Density-matrix bounds for HBCl⁻ as Cl–B–H bends, (6e, 6o)

The model geometry is Cs, with these bond lengths in Å: B–Cl 1.93; B–H 1.27. Angle: H–B–Cl 97°. From there the angle Cl–B–H is set to θ = 75°, 90°, 105°, 120°, 135°, 150°, 165° and 180°. At each point H is the Coulomb Hamiltonian of 6 electrons in the 6 natural orbitals of a ¹A′ CASSCF/cc-pVDZ solution, with 9 inner orbitals (7 a′, 2 a″) kept full. This finite model is defined by its integrals in double precision, and its lower bounds say nothing about the continuum.

Orbitals at 90° (Cs labels; main atomic weights):
1 (a′): σ(B–Cl); Cl 3p 72%, B 2p 15%
2 (a′): σ(B–H); H 1s 53%, B 2p 32%
3 (a′): on B; B 2s 57%, B 2p 40%
4 (a″): B 2pπ
5 (a′): σ*(B–H); B 2p 52%, H 1s 36%
6 (a′): σ*(B–Cl); B 2p 49%, Cl 3p 17%, B 2s 16%

E(θ) is H's lowest singlet eigenvalue, in millihartree (mEh) from −484.704 hartree. The correlation energy will mean its depth below the restricted Hartree–Fock solution of H that is reached from Φ, the closed-shell determinant of these orbitals with most weight in that state. How do the lower bounds hold up along this path, and do MP2 or coupled cluster fall below them?

Energy bounds are rounded outwards (lower ones down, upper ones up), and MP2, CCSD and CCSD(T) energies towards E. The bounds' gaps, and the percentages that follow, come from the printed numbers, and are rounded up where marked ≤.

⟨H⟩ is linear in the one- and two-electron density matrices (the moments), so its minimum under conditions that every state obeys is a lower bound, here certified in interval arithmetic. The minimizing moments are called the optimum. With annihilators a, occupations n = a†a and their total N, ⟨B†B⟩ ≥ 0 for any linear combination B of monomials aa (D), a†a† (Q) or a†a (G). For aaa (T1) or a†aa (T2), the three-electron terms cancel in ⟨B†B + BB†⟩ ≥ 0. The moments are spin-invariant, and obey the sum rules ⟨X(N − 6)⟩ = ⟨XS_z⟩ = 0 for X = 1 or a†a.

Full CI gives the trial state Ψ (¹A′), which is numerically exact, so the gaps below are the lower bounds' own slack.
θ | natural occupations | weight of Φ | correlation energy | E ≤
75° | 1.99 1.98 1.91 0.08 0.03 0.02 | 0.94 | 47.1 | −26.859
90° | 1.99 1.98 1.90 0.09 0.02 0.02 | 0.94 | 46.1 | −46.665
105° | 1.99 1.98 1.90 0.10 0.02 0.02 | 0.93 | 46.4 | −47.986
120° | 1.98 1.98 1.88 0.12 0.02 0.02 | 0.92 | 47.8 | −36.255
135° | 1.98 1.98 1.85 0.15 0.03 0.02 | 0.91 | 50.0 | −14.623
150° | 1.98 1.97 1.79 0.21 0.03 0.02 | 0.87 | 52.9 | 14.230
165° | 1.98 1.97 1.56 0.43 0.04 0.02 | 0.76 | 55.1 | 45.219
180° | 1.98 1.97 1.00 1.00 0.03 0.02 | 0.49 | 47.5 | 62.871

Lower bounds, with each gap as a share of the correlation energy:
θ | DQ | DQG | DQG+T1 | DQG+T1+T2
75° | −72.7 (97%) | −30.88 (8.5%) | −27.659 (1.7%) | −26.890 (0.066%)
90° | −85.7 (85%) | −50.77 (8.9%) | −47.514 (1.8%) | −46.694 (0.063%)
105° | −89.4 (89%) | −52.17 (9.0%) | −48.892 (2.0%) | −48.016 (0.065%)
120° | −81.1 (94%) | −40.57 (9.0%) | −37.270 (2.1%) | −36.287 (0.067%)
135° | −62.3 (95%) | −19.22 (9.2%) | −15.788 (2.3%) | −14.660 (0.074%)
150° | −36.0 (95%) | 9.06 (9.8%) | 12.914 (2.5%) | 14.185 (0.085%)
165° | −7.9 (96%) | 39.53 (10%) | 43.911 (2.4%) | 45.172 (0.085%)
180° | −0.1 (133%) | 61.103 (3.7%) | 62.743 (0.27%) | 62.870 (≤ 0.0022%)
mean seconds | 0.08 | 0.1 | 0.2 | 1.1

Next is the DQG optimum, uncertified. An eigenvalue is the least value of a condition's mean square over B with coefficients of norm 1 (– if above −10⁻⁵). At 180° another singlet is so close that the optimum may resemble a mixture of states.
θ | DQG gap | largest difference from Ψ's occupations | T1 eigenvalue | T2 eigenvalue | gap closed by T1
75° | 4.021 | 0.012 | −0.0064 | −0.0086 | 80%
90° | 4.105 | 0.013 | −0.0068 | −0.0091 | 79%
105° | 4.184 | 0.013 | −0.0065 | −0.0095 | 78%
120° | 4.315 | 0.013 | −0.0065 | −0.0099 | 76%
135° | 4.597 | 0.012 | −0.0061 | −0.0099 | 75%
150° | 5.17 | 0.013 | −0.0076 | −0.012 | 75%
165° | 5.689 | 0.011 | −0.011 | −0.016 | 77%
180° | 1.768 | 0.0051 | −0.0074 | −0.011 | 93%

At 90°, Ψ has the leading weights |222000⟩ 0.936, |220200⟩ 0.043, |202020⟩ 0.0064 (digits are occupations of that point's natural orbitals, in order). The DQG optimum violates T2, for example on orbitals 2 [σ(B–H)], 4 [B 2pπ] and 5 [σ*(B–H)]. Take B₁ = a†₅↓a₄↓a₂↑ and B₂ = a†₄↑a₅↑a₂↑ (braces are anticommutators).
rounded mean of | Ψ | DQG
{B₁†, B₁} = n₂↑n₄↓(1−n₅↓) + (1−n₂↑)(1−n₄↓)n₅↓ = n₅↓ + n₂↑n₄↓ − n₂↑n₅↓ − n₄↓n₅↓ | 0.0510 | 0.0526
{B₂†, B₂} = n₂↑(1−n₄↑)n₅↑ + (1−n₂↑)n₄↑(1−n₅↑) | 0.0036 | 0.0001
{B₁†, B₂} = [n₂↑ + (1−n₂↑)]a†₄↑a†₄↓a₅↓a₅↑ = a†₄↑a†₄↓a₅↓a₅↑ | 0.0093 | 0.0139
In the last column the cross term's size exceeds the Cauchy–Schwarz limit √(0.0526×0.0001) = 0.0023. For B = B₁ − 3B₂, ⟨B†B + BB†⟩ = 0.0526 + 9×0.0001 − 6×0.0139 = −0.0299, against 0.0276 in Ψ. Alone, this 2×2 block gives E ≥ −50.64, closing 3.2% of the gap.

That optimum also violates T1, for example on orbitals 2 [σ(B–H)], 3 [on B] and 5 [σ*(B–H)]. For B = a₅↑a₃↑a₂↑, {B†, B} = n₂↑n₃↑n₅↑ + (1−n₂↑)(1−n₃↑)(1−n₅↑) = 1 − n₂↑ − n₃↑ − n₅↑ + n₂↑n₃↑ + n₂↑n₅↑ + n₃↑n₅↑ has the mean 0.0007 in Ψ, but −0.0018 in that optimum. Alone, this inequality gives E ≥ −50.71, closing 1.5% of the gap.

At 165°, where the DQG gap is largest in mEh, Ψ has the leading weights |222000⟩ 0.761, |220200⟩ 0.211, |202020⟩ 0.0061. The DQG optimum violates T1, for example on orbitals 2 [σ(B–H)], 4 [B 2pπ] and 5 [σ*(B–Cl, B–H)]. For B = a₅↑a₄↑a₂↓, {B†, B} = n₂↓n₄↑n₅↑ + (1−n₂↓)(1−n₄↑)(1−n₅↑) = 1 − n₂↓ − n₄↑ − n₅↑ + n₂↓n₄↑ + n₂↓n₅↑ + n₄↑n₅↑ has the mean 0.003 in Ψ, but −0.003 in that optimum. Alone, this inequality gives E ≥ 39.64, closing 1.9% of the gap.

That optimum also violates T2, for example on orbitals 1 [σ(B–Cl)], 4 [B 2pπ] and 6 [σ*(B–Cl, B–H)]. For B = a†₄↑a₆↑a₁↑, {B†, B} = n₁↑(1−n₄↑)n₆↑ + (1−n₁↑)n₄↑(1−n₆↑) = n₄↑ − n₁↑n₄↑ + n₁↑n₆↑ − n₄↑n₆↑ has the mean 0.003 in Ψ, but −0.003 in that optimum. Alone, this inequality gives E ≥ 39.63, closing 1.8% of the gap.

At 180°, Ψ has the leading weights |222000⟩ 0.489, |220200⟩ 0.489, |112011⟩ 0.0045. The DQG optimum violates T2, for example on orbitals 1 [σ(B–Cl, B–H)], 3 [B 2pπ] and 5 [σ*(B–Cl, B–H)]. Take B₁ = a†₃↓a₅↑a₁↑ and B₂ = a†₁↓a₃↑a₁↑.
rounded mean of | Ψ | DQG
{B₁†, B₁} = n₁↑(1−n₃↓)n₅↑ + (1−n₁↑)n₃↓(1−n₅↑) = n₃↓ − n₁↑n₃↓ + n₁↑n₅↑ − n₃↓n₅↑ | 0.0051 | 0.0060
{B₂†, B₂} = n₁↑(1−n₁↓)n₃↑ + (1−n₁↑)n₁↓(1−n₃↑) | 0.0045 | 0.0025
{B₁†, B₂} = [n₁↑ + (1−n₁↑)]a†₁↓a†₅↑a₃↓a₃↑ = a†₁↓a†₅↑a₃↓a₃↑ | 0.0000 | 0.0073
In the last column the cross term's size exceeds the Cauchy–Schwarz limit √(0.0060×0.0025) = 0.0039. For B = B₁ − B₂, ⟨B†B + BB†⟩ = 0.0060 + 0.0025 − 2×0.0073 = −0.0061, against 0.0096 in Ψ. Alone, this 2×2 block, the better of two tried, gives E ≥ 61.115, closing 0.7% of the gap.

MP2, CCSD (iterated from the CISD amplitudes) and CCSD(T) are floating-point values for the same H, on the restricted Hartree–Fock solution that Φ relaxes to.
θ | HOMO–LUMO gap (hartree) | MP2 | CCSD | CCSD(T)
75° | 0.50 | −7.2 | −26.660 | −26.771
90° | 0.48 | −27.0 | −46.505 | −46.600
105° | 0.46 | −27.8 | −47.842 | −47.935
120° | 0.43 | −14.8 | −36.107 | −36.211
135° | 0.40 | 8.7 | −14.453 | −14.582
150° | 0.36 | 40.2 | 14.44 | 14.276
165° | 0.31 | 74.4 | 45.55 | 45.317
180° | 0.28 | 88.0 | 62.925 | 62.876
All the values shown lie above the upper bounds, and so above E.

One point's lower bound and another's upper bound enclose E(180°) − E(105°), which the trial energies put at 110.857.
conditions | at least | at most | width over that
DQG | 61.103 − (−47.986) = 109.089 | 62.871 − (−52.17) = 115.041 | 5.4%
DQG+T1 | 62.743 − (−47.986) = 110.729 | 62.871 − (−48.892) = 111.763 | 0.93%
DQG+T1+T2 | 62.870 − (−47.986) = 110.856 | 62.871 − (−48.016) = 110.887 | 0.028%
DQG+T1 proves that 105° is the lowest of these points in this orbital space, whereas DQG cannot rule out 90°.